Three charges in a plane, odd under reflection: a lower bound from the local energy, built term by term

Particles 1, 2 and 3 move in the xy plane with masses 1, 10 and 0.5 and charges −1, −1 and 2, and their centre of mass is at rest. The distances of 1 and 2 from 3 are a and b, and from each other u. Throughout, ∇² stands for Σ∇ᵢ²/mᵢ and ∇f·∇g for Σ∇ᵢf·∇ᵢg/mᵢ, summed over the moving particles. E is the lowest level with orbital angular momentum 0 whose spatial wave function is odd under y → −y. In units with ħ = 1, in which the Coulomb energy of unit charges at unit distance is 1,
  H = −∇²/2 + V, with V = −2/a − 2/b + 1/u.
A large variational calculation gives E ≈ −0.56796 (computed), and the continuum for this symmetry starts at −80/189 (the symmetry rules out s orbitals). The task is to prove a lower bound without a basis set.

The configurations are |a − b| ≤ u ≤ a + b. The cosines of the triangle's angles at 1, 2 and 3 are c₁ = (a² + u² − b²)/(2au), c₂ = (b² + u² − a²)/(2bu) and c = (a² + b² − u²)/(2ab). The Cartesian coordinates x₁, y₁, x₂, y₂ are measured from 3. The lowest state is unique and has no nodes beyond those that its symmetry forces, so it is χ times a function of a, b and u, where χ = x₁y₂ − y₁x₂. As ∇²χ = 0, ∇²(χf) = χΔf, where Δf = ∇²f + 2∇χ·∇f/χ. Then
  |∇a|² = 3, |∇b|² = 21/10, |∇u|² = 11/10, ∇a·∇b = 2c, ∇a·∇u = c₁, ∇b·∇u = c₂/10, Δa = 9/a, Δb = 63/(10b), Δu = 33/(10u).

The local energy of φ = χ exp(−S) is
  W = Hφ/φ = V + ΔS/2 − |∇S|²/2.
For any state ψ of this form, integration by parts gives ⟨ψ|H − W|ψ⟩ = ∫|∇ψ − ψ∇φ/φ|²/2 ≥ 0, so E ≥ inf W (Barta's inequality). Here S must be finite inside the region. It may have cusps, but no kink across a surface, which would add a delta function to W. W is concave in the coefficients of S, so optimizing them is a convex problem with one constraint for each configuration, and only a few constraints are active. Adding a multiple of f to S changes W at the rate Δf/2 − ∇S·∇f. It can raise the best bound by at most its coefficient times the sum of these rates, weighted by the active constraints' Lagrange multipliers. Limits are for ε → 0⁺. Where W diverges, the constraint is that its leading coefficient is not negative, and the rates are those of that coefficient. The rates use the printed coefficients. Multipliers and optimized values are only computed. The multipliers add up to 1, apart from those where W diverges, and negligible ones are left out. “Proved” means that W ≥ the bound, with its denominators cleared, was verified rigorously for all configurations by Bernstein subdivision. Proved bounds are rounded down, and the gaps and their percentages come from the bounds and E as printed.

Start with S = αa + βb + γu, for which
  W = (9α − 4)/(2a) + (63β − 40)/(20b) + (33γ + 20)/(20u) − 3α²/2 − 21β²/20 − 11γ²/20 − 2αβc − αγc₁ − βγc₂/10.
With γ = 0, β = 0.64 and α = 0.45, E ≥ −1.31 is proved, which leaves a gap of 0.74 to the computed E.
At the optimum, the active constraints are:
  (1) a = 1/ε + 5, b = 5, u = 1/ε (particle 1 far away, in line on the same side of 3): W → −1.5α² − 2αβ − αγ − 1.05β² + 0.1βγ − 0.55γ² + 0.63β − 0.4, multiplier 0.5
  (2) a = 5, b = 1/ε + 5, u = 1/ε (particle 2 far away, in line on the same side of 3): W → −1.5α² − 2αβ + αγ − 1.05β² − 0.1βγ − 0.55γ² + 0.9α − 0.4, multiplier 0.5
  (3) a = 5 + ε, b = ε, u = 5 (particle 2 at 3, in line on the same side of 3): εW → 3.15β − 2, multiplier 0.61
  (4) a = ε, b = 5 + ε, u = 5 (particle 1 at 3, in line on the same side of 3): εW → 9α/2 − 2, multiplier 0.48
Constraint (1) lies on a = 1/ε + ℓ, b = ℓ, u = 1/ε for some ℓ, where
  W → (63β − 40)/(20ℓ) − 3(α + 2β/3 + γ/3)²/2 − 23(β − γ)²/60.

Each new term comes from a scan of simple ones, with constants sized from the variational wave function. Every candidate in turn is added, with all the coefficients roughly optimized, and one is picked by how much of the gap it closes, with a penalty for a long Δf. The other candidates shown are sampled afterwards, favouring those that gain, but leaving out any that beat it or nearly tie. Pairs of the candidates shown are tried too, though some may be skipped. A pair is kept only if it looks clearly better than those tried that include the term picked and have no tiny coefficient. The search also tries dropping a term that it added earlier, or changing any constant in it. These tries are reported only when they are adopted.

Round 1. About 190 candidates are tried for a term δf, including these:
  f = u²/(5 + u), Δf = 44/(5(5 + u)) − 77u/(10(5 + u)²) + 11u²/(5(5 + u)³).
  f = ln(3 − a + b + u), Δf = −9/(a(3 − a + b + u)) + 63/(10b(3 − a + b + u)) + 33/(10u(3 − a + b + u)) − (31 − 20c − 10c₁ + c₂)/(5(3 − a + b + u)²).
  f = ab/(a + b), Δf = (63a⁴ + 61a³b + 70ab³ − 40abu² + 90b⁴)/(10ab(a + b)³).
  f = (b − u)²/(20 + a)², Δf = 63(b − u)/(5b(20 + a)²) − 33(b − u)/(5u(20 + a)²) + 2(16 − c₂)/(5(20 + a)²) − 18(b − u)²/(a(20 + a)³) + 8(b − u)(c₁ − 2c)/(20 + a)³ + 18(b − u)²/(20 + a)⁴.
Two more from the sample are left out, because their weighted sums of rates are unreliable.
With all the coefficients optimized again:
  f | rates at (1), (2), (3), (4) | weighted sum | best δ | bound
  u²/(5 + u) | −0.39, 0.39, 0, 0 | 0 | no gain (meaning under about 1% of what is left to gain)
  ln(3 − a + b + u) | 0.21, 0, 1.1, −0.35 | 0.61 | no gain
  ab/(a + b) | −1.6, −1.7, 3.2, 4.5 | 2.5 | 0.081 | −1.11
  (b − u)²/(20 + a)² | 0, −0.035, −0.050, 0 | −0.048 | no gain
Keep ab/(a + b), so that S = αa + βb + γu + δab/(a + b).
With δ = 0.08, γ = 0.04, β = 0.56 and α = 0.37, E ≥ −1.13 is proved, which leaves a gap of 0.56.
At the optimum, the active constraints are:
  (1) a = 1/ε² + 1/ε, b = 1/ε, u = 1/ε² (both far away, in line on the same side of 3): W → −1.5α² − 2αβ − αγ − 2αδ − 1.05β² + 0.1βγ − 2.1βδ − 0.55γ² + 0.1γδ − 1.05δ², multiplier 0.9
  (2) a = 1/ε, b = 1/ε² + 1/ε, u = 1/ε² (both far away, in line on the same side of 3): W → −1.5α² − 2αβ + αγ − 3αδ − 1.05β² − 0.1βγ − 2βδ − 0.55γ² + γδ − 1.5δ², multiplier 0.1
  (3) a = 5 + ε, b = ε, u = 5 (particle 2 at 3, in line on the same side of 3): εW → 3.15β + 3.15δ − 2, multiplier 0.41
  (4) a = 0.45ε, b = ε, u = 1.45ε (both at 3, in line on opposite sides of 3): the coefficient of 1/ε in W, multiplier 0.24

Round 2. About 190 candidates are tried for a term ηf, including these:
  f = 1/(10 + a + b), Δf = −9/(a(10 + a + b)²) − 63/(10b(10 + a + b)²) + (51 + 40c)/(5(10 + a + b)³).
  f = ln(10 + a − b + u), Δf = 9/(a(10 + a − b + u)) − 63/(10b(10 + a − b + u)) + 33/(10u(10 + a − b + u)) − (31 − 20c + 10c₁ − c₂)/(5(10 + a − b + u)²).
  f = u²/(5 + a + b + u), Δf = 44/(5(5 + a + b + u)) − 9u²/(a(5 + a + b + u)²) − 63u²/(10b(5 + a + b + u)²) − u(77 + 40c₁ + 4c₂)/(10(5 + a + b + u)²) + 2u²(31 + 20c + 10c₁ + c₂)/(5(5 + a + b + u)³).
  f = (b − u)/(2 + a), Δf = 63/(10b(2 + a)) − 33/(10u(2 + a)) − 9(b − u)/(a(2 + a)²) + 2(c₁ − 2c)/(2 + a)² + 6(b − u)/(2 + a)³.
  f = (b − u)/(5 + a), Δf = 63/(10b(5 + a)) − 33/(10u(5 + a)) − 9(b − u)/(a(5 + a)²) + 2(c₁ − 2c)/(5 + a)² + 6(b − u)/(5 + a)³.
With all the coefficients optimized again:
  f | rates at (1), (2), (3), (4) | weighted sum | best η | bound
  1/(10 + a + b) | 0, 0, −0.014, −0.13 | −0.037 | −31 | −0.70
  ln(10 + a − b + u) | 0, 0, −0.16, 0.80 | 0.13 | 3.0 | −0.95
  u²/(5 + a + b + u) | 0.87, 1.4, −0.35, 0 | 0.78 | 0.11 | −1.06
  (b − u)/(2 + a) | 0, 0, 0.45, 1.0 | 0.42 | 0.64 | −1.05
  (b − u)/(5 + a) | 0, 0, 0.32, 0.40 | 0.23 | 0.65 | −1.09
Keep 1/(10 + a + b), so that S = αa + βb + γu + δab/(a + b) + η/(10 + a + b).
With η = −30, δ = 0.47, γ = 0.3, β = 0.29 and α = 0.037, E ≥ −0.703 is proved, which leaves a gap of 0.14.
At the optimum, the active constraints are:
  (1) a = 2.12, b = 2.22, u = 3.08 (90° apart as seen from 3): multiplier 0.48
  (2) a = 6.32, b = 1.56, u = 4.76 (in line on the same side of 3): multiplier 0.36
  (3) a = 1.56, b = 7.04, u = 5.48 (in line on the same side of 3): multiplier 0.11
  (4) a = 1/ε² + 1/ε, b = 1/ε, u = 1/ε² (both far away, in line on the same side of 3): W → −1.5α² − 2αβ − αγ − 2αδ − 1.05β² + 0.1βγ − 2.1βδ − 0.55γ² + 0.1γδ − 1.05δ², multiplier 0.05

Round 3. About 190 candidates are tried for a term ζf, including these:
  f = (u − a)²/(3 + a + u), Δf = −18(u − a)/(a(3 + a + u)) + 33(u − a)/(5u(3 + a + u)) + (41 − 20c₁)/(5(3 + a + u)) − 9(u − a)²/(a(3 + a + u)²) − 33(u − a)²/(10u(3 + a + u)²) + 38(u − a)/(5(3 + a + u)²) + (41 + 20c₁)(u − a)²/(5(3 + a + u)³).
  f = ab/(30 + a + b)², Δf = 63a/(10b(30 + a + b)²) + 9b/(a(30 + a + b)²) + 4c/(30 + a + b)² − a(21 + 8c)/(30 + a + b)³ − 2b(15 + 4c)/(30 + a + b)³ + 3ab(51 + 40c)/(5(30 + a + b)⁴).
  f = (b − u)²/(3 + b + u)², Δf = 63(b − u)/(5b(3 + b + u)²) − 33(b − u)/(5u(3 + b + u)²) + 2(16 − c₂)/(5(3 + b + u)²) − 63(b − u)²/(5b(3 + b + u)³) − 33(b − u)²/(5u(3 + b + u)³) − 8(b − u)/(3 + b + u)³ + 6(16 + c₂)(b − u)²/(5(3 + b + u)⁴).
  f = (a − b)²/(2 + u), Δf = 18(a − b)/(a(2 + u)) − 63(a − b)/(5b(2 + u)) + (51 − 40c)/(5(2 + u)) − 33(a − b)²/(10u(2 + u)²) + 2(a − b)(c₂ − 10c₁)/(5(2 + u)²) + 11(a − b)²/(5(2 + u)³).
  f = 1/(30 + a + u), Δf = −9/(a(30 + a + u)²) − 33/(10u(30 + a + u)²) + (41 + 20c₁)/(5(30 + a + u)³).
  f = u²/(3 + a + b), Δf = 44/(5(3 + a + b)) − 9u²/(a(3 + a + b)²) − 63u²/(10b(3 + a + b)²) − 2u(10c₁ + c₂)/(5(3 + a + b)²) + u²(51 + 40c)/(5(3 + a + b)³).
  f = ln(20 + b² + u²), Δf = 2(1280 + a² + 42b² + 52u²)/(5(20 + b² + u²)²).
With all the coefficients optimized again:
  f | rates at (1), (2), (3), (4) | weighted sum | best ζ | bound
  (u − a)²/(3 + a + u) | 0.14, −0.16, 0.0081, 0 | 0.010 | no gain
  ab/(30 + a + b)² | 0.0015, 0.00052, 0.0039, 0 | 0.0013 | 20 | −0.684
  (b − u)²/(3 + b + u)² | 0.044, 0.033, −0.0090, 0 | 0.032 | 0.62 | −0.686
  (a − b)²/(2 + u) | 0.98, −2.4, −3.7, −0.29 | −0.82 | −0.086 | −0.645
  1/(30 + a + u) | −0.00065, 0.00096, −0.0010, 0 | −0.000076 | −93 | −0.695
  u²/(3 + a + b) | −0.076, 0.34, 0.74, 3.0 | 0.32 | 0.13 | −0.673
  ln(20 + b² + u²) | 0.080, 0.051, −0.14, 0 | 0.041 | 0.97 | −0.679
Keep (a − b)²/(2 + u), so that S = αa + βb + γu + δab/(a + b) + η/(10 + a + b) + ζ(a − b)²/(2 + u).
With ζ = −0.085, η = −14, δ = 0.09, γ = 0.2, β = 0.45 and α = 0.22, E ≥ −0.648 is proved, which leaves a gap of 0.080.
At the optimum, the active constraints are:
  (1) a = 4.51, b = 1.92, u = 4.01 (63° apart as seen from 3): multiplier 0.74
  (2) a = 1.65, b = 2.92, u = 3.05 (78° apart as seen from 3): multiplier 0.21
  (3) a = 1/ε² + 1/ε, b = 1/ε, u = 1/ε² (both far away, in line on the same side of 3): multiplier 0.05
  (4) a = ε², b = ε + ε², u = ε (both at 3, in line on the same side of 3): ε²W → 9α/2 + 9δ/2 − 9η/200 − 2, multiplier 0.024

Round 4. About 190 candidates are tried for a term κf, including these:
  f = ab/(a + b + u), Δf = 63a/(10b(a + b + u)) + 9b/(a(a + b + u)) + 4c/(a + b + u) − a(105 + 40c + 2c₂)/(10(a + b + u)²) − 33ab/(10u(a + b + u)²) − b(15 + 4c + 2c₁)/(a + b + u)² + 2ab(31 + 20c + 10c₁ + c₂)/(5(a + b + u)³).
  f = (u − a)²/(3 + a + u).
  f = ln(2 + u), Δf = 33/(10u(2 + u)) − 11/(10(2 + u)²).
  f = ln(50 + b² + u²), Δf = 2(3200 + a² + 42b² + 52u²)/(5(50 + b² + u²)²).
With all the coefficients optimized again:
  f | rates at (1), (2), (3), (4) | weighted sum | best κ | bound
  ab/(a + b + u) | −0.033, 0.26, −0.78, 2.3 | 0.046 | 0.38 | −0.635
  (u − a)²/(3 + a + u) | 0.15, 0.060, 0, 0 | 0.12 | 0.011 | −0.644
  ln(2 + u) | −0.017, 0.0075, 0, 0 | −0.011 | −1.4 | −0.632
  ln(50 + b² + u²) | 0.043, 0.038, 0, 0 | 0.040 | 0.80 | −0.627
Keep ln(50 + b² + u²), so that S = αa + βb + γu + δab/(a + b) + η/(10 + a + b) + ζ(a − b)²/(2 + u) + κ ln(50 + b² + u²).
With κ = 0.8, ζ = −0.095, η = −15, δ = 0.1, γ = 0.13, β = 0.387 and α = 0.222, E ≥ −0.628 is proved, which leaves a gap of 0.060.
At the optimum, the active constraints are:
  (1) a = 4.4, b = 1.76, u = 4.12 (69° apart as seen from 3): multiplier 0.523
  (2) a = 2.7, b = 5, u = 4.5 (64° apart as seen from 3): multiplier 0.47
  (3) a = 0.4, b = 0.3, u = 0.7 (in line on opposite sides of 3): multiplier 0.007
  (4) a = ε + ε², b = ε², u = ε (both at 3, in line on the same side of 3): ε²W → 3.15β + 3.15δ − 0.0315η − 2, multiplier 0.024

Round 5. About 190 candidates are tried for a term νf, including these:
  f = au/(3 + a + u), Δf = 33a/(10u(3 + a + u)) + 9u/(a(3 + a + u)) + 2c₁/(3 + a + u) − a(11 + 4c₁)/(2(3 + a + u)²) − u(15 + 2c₁)/(3 + a + u)² + au(41 + 20c₁)/(5(3 + a + u)³).
  f = ln(2 + u).
  f = ln(200 + a² + b² + u²), Δf = 2(24800 + 65a² + 92b² + 122u²)/(5(200 + a² + b² + u²)²).
  f = b²/(5 + a + b + u), Δf = 84/(5(5 + a + b + u)) − 9b²/(a(5 + a + b + u)²) − 33b²/(10u(5 + a + b + u)²) − b(147 + 80c + 4c₂)/(10(5 + a + b + u)²) + 2b²(31 + 20c + 10c₁ + c₂)/(5(5 + a + b + u)³).
  f = (u − a)²/(10 + b)², Δf = −18(u − a)/(a(10 + b)²) + 33(u − a)/(5u(10 + b)²) + (41 − 20c₁)/(5(10 + b)²) − 63(u − a)²/(5b(10 + b)³) + 4(20c − c₂)(u − a)/(5(10 + b)³) + 63(u − a)²/(5(10 + b)⁴).
  f = (b − u)²/(10 + b + u)².
With all the coefficients optimized again:
  f | rates at (1), (2), (3), (4) | weighted sum | best ν | bound
  au/(3 + a + u) | −0.11, −0.069, 1.9, 0 | −0.077 | −0.12 | −0.620
  ln(2 + u) | −0.024, −0.0055, 0.58, 0 | −0.011 | −1.7 | −0.614
  ln(200 + a² + b² + u²) | 0.015, −0.0035, 0.12, 0 | 0.0070 | 1.9 | −0.617
  b²/(5 + a + b + u) | 0.18, −0.30, 1.2, 0 | −0.038 | −0.41 | −0.618
  (u − a)²/(10 + b)² | 0.015, 0.020, −0.037, 0 | 0.017 | 1.7 | −0.604
  (b − u)²/(10 + b + u)² | 0.0075, 0.0058, −0.031, 0 | 0.0064 | 1.0 | −0.622
Keep (u − a)²/(10 + b)², so that S = αa + βb + γu + δab/(a + b) + η/(10 + a + b) + ζ(a − b)²/(2 + u) + κ ln(50 + b² + u²) + ν(u − a)²/(10 + b)².
With ν = 1.7, κ = 1.5, ζ = −0.113, η = −24, δ = 0.124, γ = 0.03, β = 0.288 and α = 0.19, E ≥ −0.606 is proved, which leaves a gap of 0.038.

In all, S = 0.19a + 0.288b + 0.03u + 0.124ab/(a + b) − 24/(10 + a + b) − 0.113(a − b)²/(2 + u) + 1.5 ln(50 + b² + u²) + 1.7(u − a)²/(10 + b)²
gives E ≥ −0.606. The gap is 5.1% of the first one, and 26% of the binding energy. Optimized, all the terms give −0.604, and leaving out one that was added earlier would give:
  without ab/(a + b): −0.632
  without 1/(10 + a + b): −1.06
  without (a − b)²/(2 + u): −0.676
  without ln(50 + b² + u²): −0.640